The saturation field of the spin-(1, ½, 1) XX chain of linked triangles with single-ion anisotropy

Each cell n ∈ ℤ has spins aₙ, bₙ and cₙ of lengths 1, ½ and 1 (ħ = 1), and

H = H₀ − h Sᶻ_total, with H₀ = Σₙ [aˣₙbˣₙ + aʸₙbʸₙ + bˣₙcˣₙ + bʸₙcʸₙ + aˣₙcˣₙ + aʸₙcʸₙ − 0.5 (cˣₙaˣₙ₊₁ + cʸₙaʸₙ₊₁) + 2 [(aᶻₙ)² + (cᶻₙ)²]].

Bracket h_sat, the least h at which the polarized state is a ground state.

Upper bounds are rounded up.

The polarized state has ⟨H₀⟩ = 4 per cell. A magnon (one spin lowered by a step) of momentum k costs an eigenvalue of h + T, where the Hermitian matrix T has

T_aa = −2, T_bb = 0, T_cc = −2, T_ab = 0.5√2, T_ac = 1 − 0.5 e^(−ik), T_bc = 0.5√2.

With u = cos k, det(h + T) = h³ − 4h² + uh + 1.75h − 0.5u + 3. This is (h − 2)(h + 0.5)(h − 2.5) at k = 0 and (h − 3.5)(h² − 0.5h − 1) at k = π. Over all k, the largest root in h occurs at k = π. Below it a magnon lowers the energy, so h_sat ≥ h₁ = 3.5, where det(h + T) = 3(u + 1).

For each spin let ν = s − Sᶻ and β = S⁺/√(2s). Then, summing the quadratic form over sites, H = const + β†(h + T)β + V, with

V = Σₙ [(h + 2) ν(aₙ)(ν(aₙ) − 1)/2 + (h + 2) ν(cₙ)(ν(cₙ) − 1)/2].

At h = 3.5, with |A|² = A†A, β†(h + T)β = Σₙ [(1/14) |a⁺ₙ + 7b⁺ₙ + c⁺ₙ|² + (3/7) |a⁺ₙ + c⁺ₙ|² + (1/4) |c⁺ₙ − a⁺ₙ₊₁|²]. Every part is nonnegative at h₁, so h_sat = h₁ exactly.

For comparison, H is the sum of the translates of

K = aˣ₁bˣ₁ + aʸ₁bʸ₁ + bˣ₁cˣ₁ + bʸ₁cʸ₁ + aˣ₁cˣ₁ + aʸ₁cʸ₁ − (1/2) (cˣ₁aˣ₂ + cʸ₁aʸ₂) + (aᶻ₁)² + (aᶻ₂)² + 2 (cᶻ₁)² − h[(1/2) (aᶻ₁ + aᶻ₂) + bᶻ₁ + cᶻ₁],

whose polarized state lies below all its states with 1, 2, 3 and 4 magnons beyond h ≈ 3.587, 3.038, 2.456 and 1.668 respectively (no larger number needs more than the highest of these), so h_sat ≤ 3.587. Adding to K the best terms that cancel between translates gives 3.50001.

With coupling g on (aᶻₙ)² + (cᶻₙ)²:

g | h₁ | reached at | best upper bound on a₁…c₂
−2 | (−5 + √41)/4 ≈ 0.3508 | k = 0 | 0.3525
0.5 | 2 | k = π | 2.0001
1 | 2.5 | k = π | 2.5001
3 | 4.5 | k = π | 4.5001
4 | 5.5 | k = π | 5.5001
6 | 7.5 | k = π | 7.5001